The anatomy of a DQG certificate for HMgCl with Cl–Mg–H at 90°, (8e, 8o)

The model geometry is linear, with these bond lengths in Å: Mg–Cl 2.21; Mg–H 1.69. From there the angle Cl–Mg–H is set to 90°. H is the Coulomb Hamiltonian of 8 electrons in the 8 natural orbitals of a ¹A′ CASSCF/def2-SVP solution, with 11 inner orbitals (9 a′, 2 a″) kept full. This finite model is defined by its integrals in double precision, and its lower bounds say nothing about the continuum.

Orbitals (Cs labels; main atomic weights; outer means beyond the valence shells):
1 (a′): Cl 3p
2 (a″): Cl 3pπ
3 (a′): on Cl; Cl 3p 84%, Cl 3s 10%
4 (a′): σ(Mg–H); H 1s 63%, Mg 3s 27%
5 (a′): σ*(Mg–H); Mg 3s 45%, H 1s 34%
6 (a′), 7 (a″), 8 (a′): outer Cl d

The determinant Φ with occupations |22220000⟩ lies at −659.4789 hartree. E is H's lowest singlet eigenvalue, in millihartree (mEh) from there, and −E will be called the correlation energy. Which spin and symmetry blocks of the D, Q and G conditions carry the lower bound, and which squares hold its slack?

Energy bounds are rounded outwards (lower ones down, upper ones up). The gaps and percentages that follow come from the printed numbers, except the channels' shares in Φ and Ψ, which are rounded to add up to 100%.

⟨H⟩ is linear in the one- and two-electron density matrices (the moments), so its minimum under conditions that every state obeys is a lower bound, here certified in interval arithmetic. The minimizing moments are called the optimum. With annihilators a, occupations n = a†a and their total N, ⟨B†B⟩ ≥ 0 for any linear combination B of monomials aa (D), a†a† (Q) or a†a (G). For aaa (T1) or a†aa (T2), the three-electron terms cancel in ⟨B†B + BB†⟩ ≥ 0. T2′ is ⟨B†B + CC†⟩ ≥ 0, where C is of type a†aa and B adds single annihilators to it. The moments are spin-invariant, and obey the sum rules ⟨X(N − 8)⟩ = ⟨XS_z⟩ = 0 for X = 1 or a†a. So the 8 electrons form 10 singlet and 18 triplet pairs, as do the 8 holes. The singlet operators are P(p,q) = (a_p↑a_q↓ + a_q↑a_p↓)/√2, P(p,p) = a_p↑a_p↓ and C(p,q) = (a†_p↑a_q↑ + a†_p↓a_q↓)/√2, and the triplets are represented by R(p,q) = a_p↑a_q↑ and M(p,q) = a†_p↑a_q↓. Each condition thus splits into a singlet and a triplet channel, which are matrices with a row for each operator.

Full CI (924 ¹A′ functions) gives a state Ψ with the leading weights |22220000⟩ 0.943, |22202000⟩ 0.036, |12120101⟩ 0.0035, |21120110⟩ 0.0033, |22020200⟩ 0.0026, |11220011⟩ 0.0021 and occupations 1.989, 1.989, 1.979, 1.927, 0.074, 0.015, 0.014, 0.013. Ψ proves E ≤ −70.6302 and is numerically exact, so a lower bound's gap to that is its own slack. DQG gives E ≥ −75.30 in 0.9 s, a gap of 4.6698 mEh, or 6.6% of the correlation energy.

The multipliers found write H − L = Σ w B†B, with L the bound and w ≥ 0 in mEh, up to the sum rules and the spin average. So in Φ the squares add up to −L = 75.3 mEh. These are the largest, with the leading terms of each normalized B (all such details are uncertified).
block | terms of B that annihilate Φ | its other terms | w | ⟨B†B⟩ in Φ | product
G singlet A′ | 0.53 C(3,6) + 0.45 C(2,7) − 0.43 C(1,8) + … | 0.28 C(4,4) − 0.15 C(3,3) + 0.08 C(7,2) + 0.08 C(6,3) − 0.08 C(8,1) + … | 1223 | 0.022 | 26.9
G singlet A′ | 0.88 C(4,5) + 0.21 C(5,5) − 0.15 C(4,6) + … | 0.20 C(4,4) + 0.17 C(5,4) − 0.08 C(1,1) − 0.06 C(2,2) − 0.06 C(3,3) + … | 252 | 0.030 | 7.56
G singlet A′ | 0.46 C(5,5) − 0.33 C(4,5) − 0.27 C(3,6) + … | 0.46 C(4,4) − 0.18 C(2,2) − 0.17 C(1,1) − 0.12 C(3,3) + … | 616 | 0.010 | 6.16
Q singlet A′ | 0.77 P†(4,4) − 0.59 P†(4,5) + … | 0.15 P†(5,5) + … | 227 | 0.023 | 5.22
That is 61% of the sum.

In Ψ they add up to the gap, and the bound would be exact if every B annihilated Ψ. These are the largest there.
block | terms of B that annihilate Φ | its other terms | w | ⟨B†B⟩ in Ψ | product
D singlet A′ | 0.57 P(3,6) + 0.53 P(2,7) − 0.48 P(1,8) + … | 0.02 P(3,3) + … | 303 | 0.0027 | 0.818
G singlet A′ | 0.53 C(3,6) + 0.45 C(2,7) − 0.43 C(1,8) + … | 0.28 C(4,4) − 0.15 C(3,3) + 0.08 C(7,2) + 0.08 C(6,3) − 0.08 C(8,1) + … | 1223 | 0.00028 | 0.342
G singlet A″ | 0.68 C(2,8) + 0.65 C(1,7) − 0.29 C(2,6) + … | −0.01 C(7,1) − 0.01 C(8,2) + … | 207 | 0.0014 | 0.290
G triplet A′ | 0.46 M(2,7) + 0.44 M(3,3) − 0.42 M(1,8) + … | −0.03 M(7,2) + 0.03 M(8,1) + … | 390 | 0.00065 | 0.254
That is 36% of the sum.

Each channel's share of those two sums, over all its squares before rounding, and the bound without it:
channel | rows | in Φ | in Ψ | E ≥ without it | factor on the gap
D singlet | 36 | 12% | 25% | −79.55 | ×1.91
D triplet | 28 | < 1% | 7% | −75.34 | ×1.01
Q singlet | 36 | 15% | 3% | −79.41 | ×1.88
Q triplet | 28 | < 1% | < 1% | −75.43 | ×1.03
G singlet | 64 | 63% | 39% | −263.6 | ×41.3
G triplet | 64 | 10% | 26% | −78.00 | ×1.58

Without the G singlet, the optimum violates G, for example on orbitals 1 [Cl 3p], 2 [Cl 3pπ], 3 [on Cl] and 6, 7, 8 [outer Cl d]. Take B₁ = a†₇↑a₂↑, B₂ = a†₈↑a₁↑ and B₃ = a†₃↑a₆↑.
rounded mean of | Ψ | optimum
B₁†B₁ = n₂↑(1−n₇↑) = n₂↑ − n₂↑n₇↑ | 0.993 | 0.950
B₂†B₂ = n₁↑(1−n₈↑) = n₁↑ − n₁↑n₈↑ | 0.993 | 0.950
B₃†B₃ = (1−n₃↑)n₆↑ = n₆↑ − n₃↑n₆↑ | 0.007 | 0.048
B₁†B₂ = a†₂↑a₇↑a†₈↑a₁↑ = −a†₂↑a†₈↑a₇↑a₁↑ | −0.004 | 0.000
B₁†B₃ = a†₂↑a₇↑a†₃↑a₆↑ = −a†₂↑a†₃↑a₇↑a₆↑ | −0.032 | −0.209
B₂†B₃ = a†₁↑a₈↑a†₃↑a₆↑ = −a†₁↑a†₃↑a₈↑a₆↑ | 0.033 | 0.210
For B = B₁ − B₂ + 4B₃, the last column gives ⟨B†B⟩ = 0.950 + 0.950 + 16×0.048 − 2×0.000 − 8×0.209 − 8×0.210 = −0.684, against 1.586 in Ψ.

Without the D singlet, the optimum violates D, for example on orbitals 3 [on Cl] and 6 [outer Cl d]. Take B₁ = a₃↓a₃↑ and B₂ = a₆↓a₆↑.
rounded mean of | Ψ | optimum
B₁†B₁ = n₃↑n₃↓ | 0.985 | 0.987
B₂†B₂ = n₆↑n₆↓ | 0.004 | 0.001
B₁†B₂ = a†₃↑a†₃↓a₆↓a₆↑ | −0.053 | −0.066
In the last column the cross term's size exceeds the Cauchy–Schwarz limit √(0.987×0.001) = 0.031. For B = B₁ + 10B₂, ⟨B†B⟩ = 0.987 + 100×0.001 − 20×0.066 = −0.233, against 0.325 in Ψ.

Without the Q singlet, the optimum violates Q, for example on orbitals 3 [on Cl], 4 [σ(Mg–H)] and 5 [σ*(Mg–H)]. Take B₁ = a†₃↑a†₃↓ and B₂ = a†₄↑a†₅↓.
rounded mean of | Ψ | optimum
B₁†B₁ = (1−n₃↑)(1−n₃↓) = 1 − n₃↑ − n₃↓ + n₃↑n₃↓ | 0.0064 | 0.0044
B₂†B₂ = (1−n₄↑)(1−n₅↓) = 1 − n₄↑ − n₅↓ + n₄↑n₅↓ | 0.0002 | 0.0002
B₁†B₂ = a₃↓a₃↑a†₄↑a†₅↓ = a†₄↑a†₅↓a₃↓a₃↑ | 0.0000 | −0.0050
In the last column the cross term's size exceeds the Cauchy–Schwarz limit √(0.0044×0.0002) = 0.0009. For B = B₁ + B₂, ⟨B†B⟩ = 0.0044 + 0.0002 − 2×0.0050 = −0.0054, against 0.0066 in Ψ.

Without the G triplet, the optimum violates G, for example on orbitals 1 [Cl 3p], 4 [σ(Mg–H)], 5 [σ*(Mg–H)] and 6 [outer Cl d]. Take B₁ = a†₅↑a₄↓, B₂ = a†₄↑a₅↓ and B₃ = a†₁↑a₆↓.
rounded mean of | Ψ | optimum
B₁†B₁ = n₄↓(1−n₅↑) = n₄↓ − n₄↓n₅↑ | 0.963 | 0.962
B₂†B₂ = (1−n₄↑)n₅↓ = n₅↓ − n₄↑n₅↓ | 0.037 | 0.036
B₃†B₃ = (1−n₁↑)n₆↓ = n₆↓ − n₁↑n₆↓ | 0.001 | 0.002
B₁†B₂ = a†₄↓a₅↑a†₄↑a₅↓ = −a†₄↑a†₄↓a₅↓a₅↑ | 0.187 | 0.187
B₁†B₃ = a†₄↓a₅↑a†₁↑a₆↓ = −a†₁↑a†₄↓a₆↓a₅↑ | 0.000 | −0.023
B₂†B₃ = a†₅↓a₄↑a†₁↑a₆↓ = −a†₁↑a†₅↓a₆↓a₄↑ | 0.000 | 0.008
For B = B₁ − 4B₂ + 4B₃, the last column gives ⟨B†B⟩ = 0.962 + 16×0.036 + 16×0.002 − 8×0.187 − 8×0.023 − 32×0.008 = −0.366, against 0.075 in Ψ.

Dropping a single symmetry block of G gives these lower bounds, and factors on the gap.
symmetry | rows | singlet | triplet
A′ | 40 | −257.2 (×40.0) | −77.72 (×1.52)
A″ | 24 | −80.08 (×2.02) | −75.90 (×1.13)

Adding three-index channels to DQG, one at a time:
added | rows | E ≥ | gap closed | seconds
T1 doublet | 168 | −71.650 | 78% | 1.7
T1 quartet | 56 | −74.72 | 12% | 1.1
T2′ doublet | 520 | −70.6855 | 99% | 5.9
T2′ quartet | 224 | −71.852 | 74% | 1.9
all four | 968 | −70.6843 | 99% | 11